Confining the equilibrium size of ¹T₂ in two electrons on five charges 1/2 (centred tetrahedron)

Two electrons move in the continuum around fixed point charges: X(2), X(3), X(4) and X(5) form a regular tetrahedron, at a distance R from X(1) at its centre. In atomic units Ĥ = h₁ + h₂ + 1/r₁₂ + C/R, with h = −∇²/2 − (1/2)/r_X(1) − (1/2)/r_X(2) − (1/2)/r_X(3) − (1/2)/r_X(4) − (1/2)/r_X(5). Here C/R is the centres' exact repulsion, so C is 4·(1/4)/1 + 6·(1/4)/1.633 ≈ 1.919. The point group is Td, with X(1) at (0, 0, 0)R and X(2) at (0.58, 0.58, 0.58)R and the others placed by symmetry. E(R) is the lowest level in ¹T₂ (transforming like z). Where is its minimum, with the shape held fixed?

Bounds are rounded outwards (lower ones down, upper ones up), C is rounded down in the bound for small R, and each chord's constant term comes from its rounded slope. Gaps and percentages come from the printed numbers, and the gaps are rounded up.

At each size, h is replaced by certified lower bounds on its levels, and 1/r₁₂ by the smaller (Q r₁₂ Q)⁻¹ on a set Q of orbital pairs. That is Bazley's lower bound on E, and it also gives a ρ below the next level. A normalized ψ of K correlated Gaussians gives the upper bound λ, with residual r = (Ĥ − λ)ψ. For a shift c that makes Ĥ + c positive, (Ĥ − E)(Ĥ − ρ)/(Ĥ + c) ≥ 0. This weighted form of Temple's inequality puts E within the gap μ(ρ + c)/(ρ − λ) of λ, for a certified μ ≥ ⟨r|(Ĥ + c)⁻¹|r⟩, rounded up far enough to cover the rounding of λ. An uncertified scan with a small basis locates the well and guides the choice of sizes. At R = 3.65, where ρ = −0.298 and c = 1.385:

K | λ | weighted gap
8 | −0.3622 | 0.00588·1.087/0.0642 ≤ 0.0996
16 | −0.3646 | 0.00149·1.087/0.0666 ≤ 0.0244
32 | −0.36517 | 0.000265·1.087/0.06717 ≤ 0.00429
64 | −0.365273 | 3.73×10⁻⁵·1.087/0.067273 ≤ 0.000603
128 | −0.365286 | 6.53×10⁻⁶·1.087/0.067286 ≤ 0.000106

The well's lowest upper bound is U = −0.365286, at R = 3.65. Other sizes, each with its own c, can do with fewer Gaussians where they lie well above that:

R | Bazley | ρ | K | λ | weighted gap | best lower bound L | seconds
1.4 | −0.1682 | −0.042 | 8 | −0.156 | 0.00775·2.328/0.114 ≤ 0.159 | −0.1682 | 19
2.6 | −0.3529 | −0.249 | 64 | −0.348446 | 4.17×10⁻⁵·1.344/0.099446 ≤ 0.000564 | −0.349010 | 41
3.27 | −0.3670 | −0.274 | 128 | −0.363783 | 7.85×10⁻⁶·1.17/0.089783 ≤ 0.000103 | −0.363886 | 94
3.5 | −0.3680 | −0.297 | 128 | −0.365088 | 6.56×10⁻⁶·1.105/0.068088 ≤ 0.000107 | −0.365195 | 100
3.65 | −0.3679 | −0.298 | 128 | −0.365286 | 6.53×10⁻⁶·1.087/0.067286 ≤ 0.000106 | −0.365392 | 98
3.8 | −0.3676 | −0.298 | 128 | −0.365075 | 7.20×10⁻⁶·1.068/0.067075 ≤ 0.000115 | −0.365190 | 87
4.05 | −0.3661 | −0.298 | 128 | −0.3640079 | 6.07×10⁻⁶·0.889/0.0660079 ≤ 0.0000818 | −0.3640897 | 93
5 | −0.3566 | −0.292 | 64 | −0.355182 | 3.33×10⁻⁵·0.845/0.063182 ≤ 0.000446 | −0.355628 | 36
8.5 | −0.3169 | −0.282 | 8 | −0.3135 | 0.00476·0.853/0.0315 ≤ 0.1289 | −0.3169 | 37
18 | −0.2787 | −0.269 | 8 | −0.267 | no bound | −0.2787 | 23
38 | −0.2634 | −0.259 | 8 | −0.2580 | no bound | −0.2634 | 20

Scaling lengths by R turns R²Ĥ into a kinetic energy plus R times a fixed potential, so R²E is concave and lies above its chords. Between sizes a and b, R²(E − U) is therefore at least its own chord less |U|(R − a)(b − R). Give each size with L > U the reach w = R√((L − U)/|U|), rounded down. By Cauchy–Schwarz, E stays above U between two sizes whose reaches add up to more than the step between them:

R | L − U | w | w + next w, against the step
1.4 | 0.197086 | 1.02 | 1.568 > 1.2
2.6 | 0.016276 | 0.548 | 0.75 > 0.67
3.27 | 0.001400 | 0.202 | 0.2572 > 0.23
3.5 | 0.000091 | 0.0552 | —
3.65 | −0.000106 | no reach | —
3.8 | 0.000096 | 0.0616 | 0.2926 > 0.25
4.05 | 0.0011963 | 0.231 | 1.044 > 0.95
5 | 0.009658 | 0.813 | 3.903 > 3.5
8.5 | 0.048386 | 3.09 | 11.85 > 9.5
18 | 0.086586 | 8.76 | 28.76 > 20
38 | 0.101886 | 20 | —

For small R, uniting the centres and dropping the electrons' repulsion (1s², charge 5/2) gives E ≥ −6.25 + 1.9185/R, which is at least 0.14 up to R = 0.3. Its reach there is 0.352, and 1.372 > 1.1 joins it to R = 1.4. For large R, the lowest level of h is above −0.1777 at R = 38 and never falls on stretching (Lieb and Simon), so from there on E ≥ −0.3554 > U. Over all R, then, E is lowest between R = 3.5 and 3.8 (±4.1%). The chords there, rounded down to R²E ≥ 4.726608 − 2.628642R and 4.997011 − 2.702725R, keep E above −0.36548 and −0.36546, so that minimum is in [−0.36548, −0.365286]. The minimum is between 0.115286 and 0.11548 below separated centres with one 1s electron on a charge 1/2 and one 1s electron on another charge 1/2 (−1/8 − 1/8 = −0.25), a depth known to ±0.084%. Other ways of breaking up, or of changing shape, may lie lower. Bazley's bounds alone first exceed U at R = 2.6 and 5, going outwards.